Extinction rate of a population with one-way infection and pair annihilation

Each site of an infinite chain is empty (0) or holds a particle (1). Strings of adjacent sites change as follows:
1 → 0 at rate 1
10 → 11 at rate 1
11 → 00 at rate 1
Bound the gap α above the empty state: the supremum of the rates at which the mean particle number decays exponentially from every finite start.

Bounds are rounded outwards (lower ones down, upper ones up). The percentage width comes from the printed bounds.

Let [w] count the occurrences of a pattern w, with * for any site, and let a prime denote the expected rate of change. Empty sites can be eliminated, as in [10] = [1] − [11]. Then
[1]′ = −3[11]
[11]′ = [1] − 4[11] + [1*1] − 3[111]
[111]′ = [11] + [1*1] − 7[111] + [1*11] − 3[1111]

Lower bounds. These equations need not close. It is enough to find a combination F, at least a multiple of the particle number, with F′ ≤ −γF in every finite configuration; then α ≥ γ.
- F = [1] has F′ = −3[11]. On the configurations 1, 11, 101, 111, 1001, 1011, 1101, 1111, −F′/F is 0, 1.50, 0, 2.00, 0, 1.00, 1.00, 2.25. In general −F′ = 3[11] ≥ 0, which does not show decay.
- F = 20[1] − 11[11] = 9[1] + 11[01] has F′ = −11[1] − 16[11] − 11[1*1] + 33[111]. On the configurations 1, 11, 101, 111, 1001, 1011, 1101, 1111, −F′/F is 0.55, 1.31, 0.83, 1.13, 0.55, 1.22, 1.22, 1.02. In general −F′ − 0.55F = 0.05[11] + 22[011] + 11[101] ≥ 0, so α ≥ 0.55.
- F = 6[1] − 5[11] + 2[111] = 3[1] + [01] + 2[010] has F′ = −5[1] + 4[11] − 3[1*1] + [111] + 2[1*11] − 6[1111]. On the configurations 1, 11, 101, 111, 1001, 1011, 1101, 1111, −F′/F is 0.83, 0.86, 1.08, 0.90, 0.83, 0.92, 1.08, 1.23. In general −F′ − 0.83F = 0.02[1] + 0.15[11] + [101] + 0.34[111] + 2[1010] + 4[1111] ≥ 0, so α ≥ 0.83.

Upper bounds. Ending the process once its particles span more than 3 sites only speeds the decay. The shapes 1, 11, 101, 111 then have the generator G = [[−2,1,0,0], [2,−4,0,1], [2,0,−4,1], [2,2,1,−6]]. The vector f = (4, 4, 4, 4) has −Gf = (4, 4, 4, 4) ≤ 1.00f, so α ≤ 1.00. Widths 2, 4, 6, 9, 12 with f optimized give 1.27, 0.920, 0.8783, 0.87099, 0.870545 (the last in 4 s).

An F with F′ ≥ −γF likewise gives α ≤ γ. Linear programs over the patterns up to each length, verified in integers, give:
length | α ≥ | α ≤ | seconds
1 | none | 3.00 | 0.2
2 | 0.550 | 1.63 | 0.2
3 | 0.850 | 1.12 | 0.2
4 | 0.8667 | 0.935 | 0.2
5 | 0.87009 | 0.893 | 0.3
6 | 0.87044 | 0.8786 | 0.4
8 | 0.870510 | 0.8717 | 4

So 0.870510 ≤ α ≤ 0.870545, a width of 0.0040% of the upper bound. Of the lengths tried, 2 is the first to prove exponential extinction.